⁴³Sc in the f7/2–p3/2–p1/2–f5/2 shell model with a surface delta force, spin 5/2

⁴³Sc is modelled as one proton and two neutrons outside an inert ⁴⁰Ca core, in the finite basis of the orbits 0f7/2, 1p3/2, 1p1/2 and 0f5/2 at ε = 0, 2.1, 4 and 6.5 MeV. They interact only through the surface delta force −4πA δ(Ω₁₂), with all radial integrals set to 1 and A = 0.7 MeV for pairs of isospin 0 and 0.5 MeV for isospin 1. Bound E, the lowest of the 89 levels with spin I = 5/2.

Bounds are rounded outwards (lower ones down, upper ones up). Gaps come from the printed numbers, and each set of other percentages is rounded to sum to 100%, counting any unlisted rest.

Some diagonal elements of the interaction V, in MeV:
f7/2–f7/2, J = 0…7: −2.00, −1.47, −0.48, −0.69, −0.23, −0.66, −0.12, −1.14
f7/2–p3/2, J = 2…5: −0.96, −1.07, −0.09, −1.87 (T = 0) and −1.03, 0, −0.32, 0 (T = 1)
p3/2–p3/2, J = 0…3: −1.00, −0.84, −0.20, −0.84
Between J = 0 pairs in f7/2, p3/2, p1/2, f5/2, V ≈ [−2.00, −1.41, −1.00, −1.73; −1.41, −1.00, −0.71, −1.22; −1.00, −0.71, −0.50, −0.87; −1.73, −1.22, −0.87, −1.50].

Average over all determinants of protons (f7/2)¹, neutrons (f7/2)². Pair counts times means of the unrounded V, isospin 0 then 1, are (9/8)·(−0.933) + 1.875·(−0.286) for f7/2–f7/2. With Σε = 0, this centroid, taken without regard to spin, is −1.59.

H is the sum over 3 pairs of V + (ε₁ + ε₂)/2, whose lowest eigenvalues, with their (J, T), are at least −4.623 (1, 0), −3.354 (0, 1), −3.106 (3, 0) and −1.951 (5, 0). So E ≥ 3·(−4.623) ≥ −13.87.

Minimizing ⟨H⟩ over two-body density matrices that obey necessary conditions gives a lower bound. Coupled to good angular momentum, the matrix has 195 entries, with ⟨I²⟩ = 35/4 (which fixes the spin only on average) and ⟨T²⟩ ≥ 3/4. D, Q and G require ⟨O†O⟩ ≥ 0 for O = aa, a†a† and a†a, and T1 and T2 require ⟨O†O + OO†⟩ ≥ 0 for a†a†a† and a†a†a, in blocks labelled by the rank and isospin of O. Where a row's optimum clearly violates a block not yet imposed, one is named.
conditions | blocks, largest size | E ≥ | gap | violated eigenvalue | time
D | 14, 8 | −9.07 | 104% | G(1, 0): −0.048 | 60 ms
DQ | 28, 8 | −9.07 | 104% | G(1, 0): −0.048 | 0.1 s
DG | 30, 13 | −7.97 | 74% | T2(9/2, 1/2): −0.011 | 0.2 s
DQG | 44, 13 | −7.97 | 74% | T2(9/2, 1/2): −0.011 | 0.2 s
+T1 | 63, 61 | −7.97 | 74% | T2(9/2, 1/2): −0.011 | 2 s
+T2 | 84, 183 | −7.79 | 69% | – | 30 s
From above, diagonalization (356 states, 40 ms) gives −5.26. So −7.79 ≤ E ≤ −5.26 MeV, with the lower bound from the +T2 row, whose own certificate isn't printed. Gaps to that upper bound are shares of 3.67 MeV, the trial state's gain below the centroid.

In the trial state, the DQG certificate's squares make up its gap of 2.71 MeV (G 65%, D 35%). Of its 16 G blocks, these matter most. Listed, from unrounded values, are the lowest eigenvalue at the DQ optimum, the MeV lost if the block is dropped, its squares' value in the trial state, and the main transitions in its leading square.
block | eigenvalue | loss | value | transitions
(1, 0) | −0.05 | 0.027 | 0.49 | 48% f5/2→f5/2, 29% f5/2→f7/2, 8% f7/2→f7/2
(3, 0) | −0.04 | 0.018 | 0.71 | 38% f5/2→f7/2, 29% f5/2→f5/2, 12% f7/2→f7/2
(2, 0) | −0.04 | 0.016 | 0.38 | 30% f5/2→p1/2, 24% f5/2→p3/2, 19% p3/2→f7/2

The orbits' occupations (uncertified), and the number of pairs in the fullest J = 0 isotriplet:
optimum | f7/2 | p3/2 | p1/2 | f5/2 | pairs
DQ | 2.19 | 0.43 | 0.14 | 0.24 | 1.50
DQG | 2.19 | 0.51 | 0.13 | 0.16 | 1.27
+T1 | 2.19 | 0.51 | 0.13 | 0.16 | 1.27
+T2 | 2.18 | 0.51 | 0.13 | 0.18 | 1.08
diagonalization | 2.15 | 0.44 | 0.15 | 0.26 | 0.09

The lowest level of each of these spins, with the same H, has these two lower bounds and upper bound:
I | DQG | +T2 | E ≤
1/2 | −8.15 | −8.00 | −5.95
3/2 | −8.14 | −7.98 | −6.44
5/2 | −7.97 | −7.79 | −5.26
7/2 | −7.65 | −7.44 | −6.37
9/2 | −7.13 | −6.92 | −3.69
11/2 | −6.44 | −6.24 | −4.19
13/2 | −5.57 | −5.42 | −2.44
These figures can't order I = 1/2, 5/2, 7/2 or 9/2 against I = 3/2. Above the I = 3/2 level, I = 11/2 lies at 0.20 to 3.79 and I = 13/2 lies at 1.02 to 5.54 MeV. A mixture of the I = 3/2 and 7/2 trial states has the same ⟨I²⟩ as I = 5/2 and an energy of at most −6.41, so no further positivity condition could lift that spin's bound above that energy.